Pairing of 10 active electrons in levels of a periodic 4×6 tight-binding lattice: quasi-spin bounds

Above one frozen level, the model keeps five levels at ε = 0, 1, 2, 3, 4 (in model units), with room for Ω = 2, 2, 6, 2, 6 time-reversed pairs. All 10 electrons are paired (seniority 0). With p_j pairs in level j, and S₊ = Σ S_j₊ creating a pair in any state,
H = 2 p₂ + 4 p₃ + 6 p₄ + 8 p₅ − G S₊S₋, G = 0.4.
Bound the lowest energy E in this sector.

Bounds are rounded outwards (lower ones down, upper ones up), and the terms that go into them to the safe side. Gaps come from the printed numbers, unless stated otherwise.

The levels are quasi-spins 1, 1, 3, 1, 3, with S_j₊S_j₋ = p_j(Ω_j − p_j + 1). The Fermi sea p = (2, 2, 1, 0, 0) gives E ≤ 8 − 0.4·(2·1 + 2·1 + 1·6) = 4. The total quasi-spin is ≤ 9, so its Casimir gives S₊S₋ ≤ 5·14 = 70 and E ≥ 8 − 0.4·70 = −20. The state φ that attains 70 fills each level to 5/18, and has energy (5/18)·88 − 28 ≤ −3.55.

Schur complement. The state φ draws 5 of 18 places without replacement, so its energy variance is (5·13/17)·[560/18 − (88/18)²] ≤ 27.568. Orthogonal to φ the quasi-spin is ≤ 8, so S₊S₋ ≤ 4·13 and H ≥ 8 − 0.4·52 = −12.8. With φ's energy rounded down, the lower root of (−3.556 − E)(−12.8 − E) = 27.568 gives E ≥ −15.18.

Cauchy–Schwarz. With weights w = 0.16, 0.16, 0.31, 0.11, 0.26 of sum 1, S₊S₋ ≤ Σ S_j₊S_j₋/w_j, so H ≥ Σ f_j(p_j) with convex f_j:
f₁ = −(0.4/0.16) p(3 − p), increments −5.00, 0
f₂ = 2 p − (0.4/0.16) p(3 − p), increments −3.00, 2.00
f₃ = 4 p − (0.4/0.31) p(7 − p), increments −3.74, −1.16, 1.42, 4.00, 6.58, 9.16
f₄ = 6 p − (0.4/0.11) p(3 − p), increments −1.27, 6.00
f₅ = 8 p − (0.4/0.26) p(7 − p), increments −1.23, 1.85, 4.92, 8.00, 11.08, 14.15
The 5 smallest increments end at −1.23 (next: −1.16) and give p = (1, 1, 1, 1, 1), so E ≥ −5 − 3 − 3.742 − 1.273 − 1.231 ≥ −14.25.

Two-level pieces. Write H as a sum of four pieces, each with one step of the spectrum and a share of G, so that E is at least the sum of their minima. With q pairs above level k, a piece is tridiagonal in q, for two quasi-spins that Perron–Frobenius makes maximal.
k | piece | quasi-spins | q | lowest ≥
1 | 2 q − 0.084 S₊S₋ | 1, 8 | 3 to 5 | 1.784
2 | 2 q − 0.128 S₊S₋ | 2, 7 | 1 to 5 | −2.561
3 | 2 q − 0.108 S₊S₋ | 5, 4 | 0 to 5 | −4.821
4 | 2 q − 0.08 S₊S₋ | 6, 3 | 0 to 5 | −3.945
Piece 1 has diagonal (2.304, 3.464, 4.96) and off-diagonal −0.084·(√104, √120). Shifted by −1.784, its pivots are 0.520, 0.269, 0.026 > 0.
Piece 2 has diagonal (−0.304, −0.096, 0.624, 1.856, 3.6) and off-diagonal −0.128·(√104, √216, √264, √200). Shifted by 2.561, its pivots are 2.26, 1.71, 1.12, 0.539, 0.087 > 0.
Piece 3 has diagonal (−3.24, −1.888, −0.104, 2.112, 4.76, 7.84) and off-diagonal −0.108·(√240, √392, √432, √360, √200). Shifted by 4.821, its pivots are 1.58, 1.16, 0.783, 0.501, 1.20, 11 > 0.
Summing all four, E ≥ −9.55.

Barta. No off-diagonal element of H is positive, so E is at least the least local energy Hψ/ψ of any ψ > 0. With the amplitude Π x_j^p_j on each placement of the 5 pairs, Hψ/ψ = Σ 2ε_j p_j − G[5 + (Σ p_j/x_j)(Σ (Ω_j − p_j) x_j)]. For x = 1, 0.7531, 0.5216, 0.407, 0.3363, the five lowest of the 81 fillings p and the highest are
(0, 0, 0, 2, 3): 36 − 0.4·(5 + 13.835·7.6447) ≥ −8.31
(0, 0, 0, 0, 5): 40 − 0.4·(5 + 14.868·7.7861) ≥ −8.31
(2, 0, 3, 0, 0): 12 − 0.4·(5 + 7.752·5.9028) ≥ −8.31
(0, 0, 5, 0, 0): 20 − 0.4·(5 + 9.586·6.8596) ≥ −8.31
(2, 2, 1, 0, 0): 8 − 0.4·(5 + 6.573·5.4398) ≥ −8.31
(1, 2, 0, 0, 2): 20 − 0.4·(5 + 9.603·6.2888) ≥ −6.16
So E ≥ −8.31.

The projected BCS state (S₁₊ + 0.72 S₂₊ + 0.52 S₃₊ + 0.39 S₄₊ + 0.31 S₅₊)⁵|0⟩/5! has a squared norm of about 14.9, the t⁵ coefficient of (1 + t)² (1 + 0.5184 t)² (1 + 0.2704 t)⁶ (1 + 0.1521 t)² (1 + 0.0961 t)⁶. It has ⟨p⟩ ≈ 1.26, 0.906, 1.74, 0.365, 0.729 and, from unrounded values, Σ 2ε_j⟨p_j⟩ ≤ 16.80805 and ⟨S₊S₋⟩ ≥ 60.59279, so E ≤ 16.80805 − 0.4·60.59279 ≤ −7.4290. Barta's least and greatest local energies Hψ/ψ for a converged ψ > 0 (81 components, 20 ms) give −7.4351 ≤ E ≤ −7.4350, with ⟨p⟩ ≈ 1.25, 0.906, 1.74, 0.368, 0.728. That upper bound is a gain of 11.435 on the sea, of which this projected state misses 0.052%.

The column G = 0.4 gives the gap from each lower bound above to −7.4350, as a share of that gain. The other two use their own gains, and retuned, unrounded bounds.
method | G = 0.1 | G = 0.4 | G = 1.6 | time
Casimir | 1092% | 110% | 19% | <1 ms
Schur | 1070% | 68% | 1.2% | <1 ms
Cauchy–Schwarz | 363% | 60% | 32% | 60 ms
two-level pieces | 248% | 18% | 0.74% | 50 ms
Barta | 107% | 7.7% | 0.32% | 30 ms